Free energy of a mixed-spin Heisenberg cluster on an open chain of 7

Quantum spins a, c, e, g of size 1/2 and b, d, f of size 3/2 have H = ΣJ S·S′ = a·b + c·d + e·f + 3 (b·c + d·e + f·g). With ħ and Boltzmann's constant 1, bound F = −T ln Z at T = 2.

Bounds are rounded outwards (lower ones down, upper ones up), and the gaps between them come from the printed numbers.

There are 2⁴ × 4³ = 1024 states. With X = S(S + 1) = 3/4 and 15/4, the means mₙ of Hⁿ over them are m₁ = 0, m₂ = ΣJ²XX′/3 = (3×(3/4)×(15/4) + 3×9×(3/4)×(15/4))/3 = 225/8 and, with no triangles, m₃ = −ΣJ³XX′/6 = −(3×(3/4)×(15/4) + 3×27×(3/4)×(15/4))/6 = −315/8. Exact integer traces give the next ones as 31095/16, −265995/32, 49244535/256, −371698425/256.

Adding angular momenta, a·b ≥ −5/4, 3 b·c ≥ −15/4, c·d ≥ −5/4, 3 d·e ≥ −15/4, e·f ≥ −5/4 and 3 f·g ≥ −15/4, so H ≥ −15. Parallel spins give the ceiling 9.

Z/1024 is the mean over the spectrum of φ(x) = exp(−(1/2)x), whose derivatives alternate in sign. A Gauss, Radau or Lobatto rule replaces the spectrum by a few weighted nodes with the same first K moments. It fixes none, one or both of those two ends as nodes, and the others are the roots of an orthogonal polynomial. By Hermite's remainder it overestimates Z if it has a node at −15, and otherwise underestimates it.
K = 2: Radau gives (1/9) φ(−15) + (8/9) φ(15/8) ≈ 200.9 + 0.3, so F ≥ −24.472.
   Radau gives (72/97) φ(−25/8) + (25/97) φ(9) ≈ 3.541 + 0.003, so F ≤ −16.393.
K = 3: Lobatto gives 0.052063 φ(−15) + 0.75907 φ(−23/19) + 0.18887 φ(9) ≈ 94.13 + 1.39 + 0.002, so F ≥ −22.982.
   Gauss, from the roots of 40x² + 56x − 1125, gives 0.4346 φ(−6.049) + 0.5654 φ(4.649) ≈ 8.946 + 0.055, so F ≤ −18.257.
K = 4: Radau, from the roots of 938x² − 1808x − 20529, gives 0.02689 φ(−15) + 0.5425 φ(−3.813) + 0.4306 φ(5.740) ≈ 48.62 + 3.65 + 0.02, so F ≥ −21.777.
   Radau, from the roots of 194x² + 1312x − 2205, gives 0.24821 φ(−8.1564) + 0.6234 φ(1.394) + 0.1284 φ(9) ≈ 14.654 + 0.311 + 0.001, so F ≤ −19.274.
K = 5: Lobatto, from the roots of 2902x² + 9209x − 45594, gives 0.015938 φ(−15) + 0.35872 φ(−5.8562) + 0.5205 φ(2.683) + 0.1048 φ(9) ≈ 28.817 + 6.705 + 0.136 + 0.001, so F ≥ −21.011.
   Gauss, from the roots of x³ + 4.087x² − 63.38x − 75.56, gives 0.14211 φ(−9.778) + 0.56114 φ(−1.132) + 0.29675 φ(6.824) ≈ 18.875 + 0.988 + 0.010, so F ≤ −19.841.
K = 6: Radau, from the roots of x³ + 0.212869x² − 55.9124x + 9.22016, gives 0.009748 φ(−15) + 0.22238 φ(−7.6647) + 0.5258 φ(0.1651) + 0.2421 φ(7.287) ≈ 17.625 + 10.267 + 0.484 + 0.006, so F ≥ −20.555.
   Radau, from the roots of x³ + 9.591x² − 26.15x − 138.1, gives 0.090904 φ(−10.828) + 0.4498 φ(−3.006) + 0.3778 φ(4.243) + 0.08147 φ(9) ≈ 20.41 + 2.02 + 0.05 + 0.0009, so F ≤ −20.088.

Twenty traces took 0.6 s. Gaps are relative to −T ln 1024 − F, which is 6.39 at the last row's midpoint, and some odd K are skipped.
K | F ≥ | F ≤ | gap
6 | −20.555 | −20.088 | 7.3%
7 | −20.383 | −20.213 | 2.7%
8 | −20.284 | −20.239 | 0.70%
9 | −20.258 | −20.246 | 0.19%
10 | −20.2525 | −20.2497 | 0.044%
12 | −20.25087 | −20.25072 | 0.0023%
14 | −20.2507741 | −20.2507692 | 7.7×10⁻⁵%
For the lower bound at K = 6, the floor −13.37 from a certified diagonalization gives −20.384.

Lieb's coherent-state bounds put Z/1024 between those of classical spins of lengths S and S + 1. On this tree they are products of sinh(u)/u over bonds, where u is |J|/T times the two lengths. The shorter spins have u = 3/8 (×3), 9/8 (×3) and the longer ones 15/8 (×3), 45/8 (×3), so −36.27 ≤ F ≤ −15.21.

The susceptibility has χT = tr M²e^(−H/T)/Z, with M = ΣSᶻ. The same rules bound that trace, on the spectrum weighted by M², and it is divided by the opposite bound on Z. The mean of M² over all states is ΣX/3 = 19/4, that of M²H is (2/9)ΣJXX′ = 15/2, and higher powers of H give 4365/32, 11265/32, 554235/64, 1513905/128. With K = 12:
T | F ≥ | F ≤ | χT ≥ | χT ≤
8 | −57.273 | −57.272 | 3.864 | 3.865
4 | −31.328 | −31.327 | 3.180 | 3.181
2 | −20.251 | −20.250 | 2.512 | 2.513
1 | −16.10 | −16.07 | 2.25 | 2.38
1/2 | −14.84 | −14.40 | 0.94 | 6.31